The Hartree–Fock weight in cyclopentadienone, from energy moments

Cyclopentadienone, C₅H₄O, is the planar ring C(O)–CH–CH–CH–CH, numbered 1 to 5 in that order, with O6 on C1. The ring atoms lie on a circle in the yz plane, with z pointing from its centre to C1 and numbers increasing from +z towards +y, and outside bonds are radial. Its bonds, and their symmetric copies, are C1–C2 = 1.51, C2–C3 = 1.35, C3–C4 = 1.49, C1–O6 = 1.21 and C–H = 1.09 Å. Ĥ is the Coulomb Hamiltonian of 6 π electrons (36 more are frozen) in 6 orbitals: π₁² π₂² π₃² of Hartree–Fock (RHF) in cc-pVDZ, and the 3 virtual π combinations closest to the STO-3G space. Its rounded integrals define a finite-basis problem, not the continuum one. Energies are in mEh, with totals counted from E(RHF) = −266.500 Eh. The Fock levels are π₁ −562 (37% on O6), π₂ −447 (28% on O6), π₃ −338 (33% each on C2 and C5), π₄ 112 (20% each on C1 and O6), π₅ 342 (33% each on C3 and C4) and π₆ 367 (43% on C1). Percentages are uncertified weights of orbitals on atoms and, below, of vectors in excitations i → a of the RHF determinant (only the largest are listed).

ψ is the lowest of 95 ¹A₁ states (in C₂v), with energy E₀. Bound w = |⟨Φ|ψ⟩|², for the RHF determinant Φ, from its Lanczos coefficients a_k (diagonal) and b_k, which encode its energy moments, and a sharp floor under the second level. Bounds are rounded outwards. Widths are taken from the printed bounds; other table entries, intermediate steps and diagnostics use unrounded values.

As exceptions, (V/D)², the share of the variance and the share of the slack come from the printed numbers.

The second ¹A₁ level (28% π₃² → π₄²), rounded down, is β = 235. A verified Cholesky factorization of Ĥ − β plus a rank-one term proves that only ψ lies below it (this step needs the whole matrix, and is not timed below). So w is Φ's whole weight below 235. These are the heaviest excitations in ψ, each with the norm V and mean energy D of its part of ĤΦ, and the first-order weight (V/D)² (all uncertified):
excitation | coupling V | energy D | (V/D)² | weight in ψ
π₂ π₃ → π₄ π₅ | 94 | 872 | 0.012 | 0.019
π₁ π₂ → π₄ π₆ | 94 | 1143 | 0.0068 | 0.012
π₂² → π₄² | 75 | 656 | 0.013 | 0.012
π₃² → π₄² | 38 | 460 | 0.0068 | 0.010
π₃² → π₄ π₆ | 49 | 840 | 0.0034 | 0.0079

Their V² make up 42% of the variance, b₁² = 253.44². With a₁ = 0, Cantelli's inequality gives w ≥ 235²/(235² + 253.44²) ≈ 0.462. Next, a₂ = 813.84, so the Ritz values are 406.92 ∓ √(406.92² + 253.44²) = −72.47 and 886.31. As E₀ is below the first, averaging (Ĥ − 886.31)² in Φ gives w ≤ (253.44² + 886.31²)/958.78² ≈ 0.925 (Gauss). For the other side, the pivots of the Lanczos matrix minus β start from d₁ = −235, with d₂ = 813.84 − 235 + 253.44²/235 = 852.2. Closing the chain with a* = β + b₂²/d₂ = 235 + 374.34²/852.2 = 399.4 makes β an eigenvalue, with the levels −101.1, 235 and 1079.4 (Gauss–Radau) and the lowest eigenvector (1, −0.3991, 0.2984). No spectrum with these moments has less weight below β (Chebyshev–Markov–Stieltjes), so w ≥ 1/(1 + 0.3991² + 0.2984²) ≈ 0.801.

Repeating this for 8 steps (0.7 ms to find a_k and b_k), the lowest levels also enclose E₀ (Lehmann, Ritz). The last column uses the uncertified w = 0.8921:
k | a_k | b_k | d_k | a* | E₀ ≥ | E₀ ≤ | w ≥ | w ≤ | width/(1 − w)
1 | 0 | 253 | −235 | −38 | −273.4 | 0 | 0.462 | 1 | 5.0
2 | 814 | 374 | 852 | 399 | −101.2 | −72.4 | 0.801 | 0.925 | 1.1
3 | 1363 | 559 | 964 | 559 | −85.3 | −80.5 | 0.874 | 0.903 | 0.27
4 | 1416 | 724 | 856 | 848 | −83.3 | −82.0 | 0.8871 | 0.8962 | 0.084
5 | 1654 | 638 | 806 | 739 | −82.84 | −82.55 | 0.8906 | 0.8934 | 0.026
6 | 1590 | 712 | 851 | 831 | −82.733 | −82.658 | 0.89168 | 0.89249 | 0.0075
7 | 1644 | 719 | 814 | 870 | −82.708 | −82.688 | 0.89195 | 0.89221 | 0.0024
8 | 1679 | 727 | 809 | 889 | −82.7016 | −82.6963 | 0.892038 | 0.892115 | 0.00071

At k = 3, 62% of the slack is in the lower bound, whose spectrum puts 0.051 at 235. The true second level has 0.0023, and the heaviest excited levels have 0.012 at 394 (57% π₃ → π₅), 0.015 at 585 (35% π₁ → π₆) and 0.011 at 653 (26% π₃² → π₄ π₆), uncertified. Lowering β to 76 or −19 would leave w ≥ 0.819 or 0.580. Knowing E₀ = −82.70 would give Eckart's w ≥ 235/317.70 ≈ 0.739, and Gordon's w ≤ 1/(1 + (82.70/253.44)²) ≈ 0.904, and then [0.876, 0.895] at k = 2, [0.8895, 0.8929] at k = 3 and [0.89139, 0.89226] at k = 4.